How low can the lattice energy of rigid-ion GaOF be, over all crystal structures?

Ions are modelled as classical hard spheres with central point charges: Ga³⁺ of radius 0.6 Å, O²⁻ of radius 1.4 Å and F⁻ of radius 1.35 Å. Two ions that don't overlap have the energy Z_i Z_j/r, with r in Å, so the unit is e²/(4πε₀ Å), about 14.4 eV. The radii only define a model, which needn't reproduce a real compound. Bound E₀, the infimum of the Ewald energy per formula unit over all periodic arrangements with the composition GaOF, at any density and with any cell.

Bounds are rounded outwards (lower ones down, upper ones up), and the separate crystals' energies up. Gaps come from the printed bounds, as does the final percentage saved, which is rounded up.

Onsager spreads each charge over its ion's surface. By Newton's theorem no pair energy changes, and the total with the self-energies Z²/(2R) is a nonnegative field energy. So E₀ ≥ −(9/0.6 + 4/1.4 + 1/1.35)/2 ≈ −(15 + 2.8571 + 0.7407)/2 ≥ −9.30. Shells of like sign may overlap, since that only lowers their repulsion. So the cations' shells can grow by δ if the anions' shrink by δ. The best δ solves 9/(0.6 + δ)² = 4/(1.4 − δ)² + 1/(1.35 − δ)², and δ = 0.54 gives E₀ ≥ −(9/1.14 + 4/0.86 + 1/0.81)/2 ≈ −(7.8947 + 4.6512 + 1.2346)/2 ≥ −6.90.

The contact distances are Ga–Ga 1.2, Ga–O 2, Ga–F 1.95, O–O 2.8, O–F 2.75, F–F 2.7, and the radius ratios are 0.43 and 0.44. Each structure type (or its antitype) below has its free parameters tuned within a range and is shrunk until ions touch. Only the nearest shells are listed.
type | O around Ga | F around Ga | touching, to 0.5% | volume (Å³) | E, at most
PbFCl (c/a = 1.4) | 4 at 2.06, 8 at 4.46 | 1 at 2.47, 1 at 3.08 | O–O, O–F | 43.5 | −5.239
half-Heusler | 4 at 2.38, 12 at 4.56 | 4 at 2.38, 12 at 4.56 | O–F | 41.6 | −4.919
The first is P4/nmm (origin choice 1) with a = 3.960 and c/a = 1.4, Ga at (0, 1/2, 0.1), O at (0, 0, 0), F at (0, 1/2, 0.655). Separate crystals, (1/3) Ga₂O₃ (corundum type, −12.260 each) + (1/3) GaF₃ (ReO₃ type, −4.591 each), give −5.617, which is lower.
The PbFCl type lies 1.661 above the better smearing bound. No shells overlap in it, so all of that is field energy.

More generally, replace each pair energy by a smooth h_ij(r) that is no larger beyond contact. If the matrix of Fourier transforms ĥ_ij(k) is positive semidefinite, the sum of h over all pairs and self-pairs is a sum of squares over k, so E₀ ≥ −[h_GaGa(0) + h_OO(0) + h_FF(0)]/2. A semidefinite program takes h_ij as a Gaussian-smoothed pair energy plus a polynomial in r² times a Gaussian, and interval arithmetic verifies it. Its dual is the relaxed optimum, a set of neighbour shells (uncertified, and counted only above 0.02 neighbours) that no crystal need have. Gaps are relative to the best lattice energy found.
method | O touching Ga | F touching Ga | h_GaGa(0), h_OO(0), h_FF(0) | lower bound | gap | seconds (per Gaussian width)
ionic radii | – | – | 15.000, 2.857, 0.741 | −9.30 | 66% | –
shifted radii | – | – | 7.895, 4.651, 1.235 | −6.90 | 23% | –
degree 3 | 5.02 | 2.33 | 5.973, 4.815, 1.265 | −6.027 | 7.3% | 0.4
degree 7 | 4.23 | 2.18 | 5.8664, 4.5847, 1.2170 | −5.835 | 3.9% | 1.5
degree 15 | 4.18 | 2.16 | 5.884, 4.550, 1.207 | −5.821 | 3.6% | 2.7
degree 23 | 4.18 | 2.16 | 5.885, 4.548, 1.206 | −5.820 | 3.6% | 6.0
So −5.820 ≤ E₀ ≤ −5.617.

nearest shells | relaxed optimum | PbFCl type
Ga around Ga | 12.4 at 3.39, 1.34 at 4.12 | 4 at 3.01, 4 at 3.96
O around Ga | 4.18 at 2.00, 10.2 at 3.67 | 4 at 2.06, 8 at 4.46
F around Ga | 2.16 at 1.95, 5.39 at 3.62 | 1 at 2.47, 1 at 3.08
O around O | 8.92 at 2.80, 9.23 at 4.17 | 4 at 2.80, 4 at 3.96
F around O | 6.53 at 2.75, 2.68 at 4.12 | 4 at 2.75, 4 at 4.14
F around F | 5.43 at 4.06, 7.16 at 5.06 | 4 at 3.29, 4 at 3.96
Without the hard cores between like charges, the bound falls to −6.161, and the optimum has O–O pairs at 2.28, O–F pairs at 2.21 and F–F pairs at 2.14.

So forming GaOF from the separate crystals above can save at most 3.7% of their lattice energy.